Ground-state bootstrap of an anharmonic well in a magnetic field

A spinless particle of unit mass and charge moves in ℝ², with ħ = 1, in a uniform field B = 3 across the plane. H = ½(p − A)² + V, with A = ½B(−y, x) and
  V = x⁴ − 2y² + 0.5y⁴ − 2x + xy².
Bound the ground energy E₀ on both sides.

Bounds, including those on V and trial energies, are rounded outwards (lower ones down, upper ones up). Widths, growth factors and percentages come from the printed numbers, and keep two significant digits.

Expanded,
  H = 0.5p_x² + 0.5p_y² − 1.5xp_y + 1.5yp_x + x⁴ + 0.5y⁴ + xy² + 1.125x² − 0.875y² − 2x.
Means are averaged over the symmetry y → −y with complex conjugation. The equations of motion are
  i[H, x] = p_x + 1.5y
  i[H, y] = p_y − 1.5x
  i[H, p_x] = 1.5p_y − 4x³ − y² − 2.25x + 2
  i[H, p_y] = −1.5p_x − 2y³ − 2xy + 1.75y
and stationarity gives
  O = y: ⟨p_y⟩ − 1.5⟨x⟩ = 0
  O = p_x: 1.5⟨p_y⟩ − 4⟨x³⟩ − ⟨y²⟩ − 2.25⟨x⟩ + 2 = 0
  O = xy: ⟨xp_y⟩ + ⟨yp_x⟩ − 1.5⟨x²⟩ + 1.5⟨y²⟩ = 0
  O = xp_x: ⟨p_x²⟩ + 1.5⟨xp_y⟩ + 1.5⟨yp_x⟩ − 4⟨x⁴⟩ − ⟨xy²⟩ − 2.25⟨x²⟩ + 2⟨x⟩ = 0
  O = yp_y: ⟨p_y²⟩ − 1.5⟨xp_y⟩ − 1.5⟨yp_x⟩ − 2⟨y⁴⟩ − 2⟨xy²⟩ + 1.75⟨y²⟩ = 0
No operator lowers the ground energy, so ⟨O†[H, O]⟩ ≥ 0:
  O = x − iy: −⟨xp_y⟩ + ⟨yp_x⟩ + 1.5⟨x²⟩ + 1.5⟨y²⟩ + 1 ≥ 0
  O = p_x + ip_y: −1.5⟨p_x²⟩ − 1.5⟨p_y²⟩ + 4⟨x³p_y⟩ − 2⟨y³p_x⟩ − 2⟨xyp_x⟩ + ⟨y²p_y⟩ + 2.25⟨xp_y⟩ + 1.75⟨yp_x⟩ − 2⟨p_y⟩ + 6⟨x²⟩ + 3⟨y²⟩ + ⟨x⟩ + 0.25 ≥ 0
  O = p_x − ip_y: 1.5⟨p_x²⟩ + 1.5⟨p_y²⟩ − 4⟨x³p_y⟩ + 2⟨y³p_x⟩ + 2⟨xyp_x⟩ − ⟨y²p_y⟩ − 2.25⟨xp_y⟩ − 1.75⟨yp_x⟩ + 2⟨p_y⟩ + 6⟨x²⟩ + 3⟨y²⟩ + ⟨x⟩ + 0.25 ≥ 0
  O = p_x − ix: −⟨p_x²⟩ + 1.5⟨xp_y⟩ − 1.5⟨yp_x⟩ − 4⟨x⁴⟩ − ⟨xy²⟩ + 3.75⟨x²⟩ + 2⟨x⟩ + 1.625 ≥ 0
  O = p_y − iy: −⟨p_y²⟩ + 1.5⟨xp_y⟩ − 1.5⟨yp_x⟩ − 2⟨y⁴⟩ − 2⟨xy²⟩ + 4.75⟨y²⟩ + ⟨x⟩ − 0.375 ≥ 0
Products of x and p are Weyl-ordered.

The lowest Landau level and V ≥ −2.063, which a sum of squares proves, give E₀ ≥ −0.563. With mixed moments, H equals −0.54 + v†Gv, where the positive pivots of G's Gaussian elimination show that it is a sum of squares:
  v = (p_y, ip_x, y², x², iy, x, 1), G = [0.5, −0.4659, 0, 0, −0.7152, −0.75, 0; −0.4659, 0.5, 0.1683, −0.0031, 0.75, 0.8828, −0.3368; 0, 0.1683, 0.5, 0, 0.2135, 0.5, −1.003; 0, −0.0031, 0, 1, −0.004, 0, −0.2734; −0.7152, 0.75, 0.2135, −0.004, 1.131, 1.306, −0.4271; −0.75, 0.8828, 0.5, 0, 1.306, 1.6718, −1.0031; 0, −0.3368, −1.003, −0.2734, −0.4271, −1.0031, 2.138], pivots ≈ 0.50, 0.066, 0.070, 1.0, 0.0019, 0.020, 0.051
So E₀ ≥ −0.54.

By themselves, squares O†O with O above weight 2 add nothing, since their leading terms can't cancel. They count in the rows that impose both ⟨O†O⟩ ≥ 0 and ⟨O†[H, O]⟩ ≥ 0. The weights are 1 for x and y and 2 for each momentum. The table has the least and greatest ⟨H⟩ that the constraints allow, for all O up to a weight, from exactly checked semidefinite duals. The width between them is relative to E₀ − min V ≈ 2.35.

constraints | free moments | lower | upper | width | seconds
squares only | 16 | −0.48 | none | — | 0.01
both, weight 2 | 13 | −0.48 | 0.91 | 0.59 | 0.03
both, weight 3 | 27 | 0.196 | 0.52 | 0.14 | 0.1
both, weight 4 | 43 | 0.2784 | 0.375 | 0.041 | 0.4
both, weight 5 | 70 | 0.28466 | 0.305 | 0.0087 | 2
both, weight 6 | 99 | 0.2847980 | 0.284890 | 3.9×10⁻⁵ | 11
both, weight 7 | 143 | 0.28480101 | 0.28480119 | 7.7×10⁻⁸ | 69

A trial state with 46 oscillator states a mode gives E₀ ≤ 0.28480104. With constraints left out at weight 5, each bound's distance from the opposite end of the best interval, [0.28480101, 0.28480104], grows by the factor in brackets:

restriction | lower | upper
momenta appear in no product | 0.09 (×1400) | 0.66 (×19)
no product of two momenta | 0.2790 (×41) | 0.329 (×2.2)
no O above weight 2 mixes variables | 0.252 (×230) | 0.43 (×7.2)
⟨O†[H, O]⟩ ≥ 0 only to weight 4, stationarity kept | 0.2784 (×45) | 0.375 (×4.5)
⟨O†O⟩ only to weight 4 | 0.2837 (×7.8) | 0.319 (×1.7)

With ⟨H⟩ at most the trial state's energy, the constraints bound other means, beside uncertified values.

mean of | certified at weight 5 | an optimum with squares only
L = xp_y − yp_x | [1.7624, 1.7706] | 2.44
x² + y² | [1.6333, 1.6380] | 2.26
x | [0.2552, 0.2572] | −0.0027
x² − y² | [−1.0046, −0.9988] | −1.76
(x² + y²)² | [3.782, 3.799] | 5.17

The trial states (x + iy)ᵐ exp(−(x² + y²)/4v) have energies
  m = 0: 0.25/v + 0.25v + 4.5v² ≤ 1.314 at v = 0.29
  m = 1: 0.5/v − 1.5 + 0.5v + 13.5v² ≤ 1.466 at v = 0.26
At B = 0, weight 5 and a trial state put the ground energy in [−0.358436, −0.358387], so the diamagnetic shift is in [0.6431880, 0.6432371]. Keeping the zero-field state adds B²⟨x² + y²⟩/8 ≈ 1.73, which is 170% above the shift's upper bound. In other fields, at weight 5:

B | E₀ | ⟨xp_y − yp_x⟩
1.5 | [−0.1641, −0.1549] | [0.674, 0.702]
4.5 | [0.840, 0.853] | [3.13, 3.30]
6 | [1.4576, 1.4661] | [4.57, 4.71]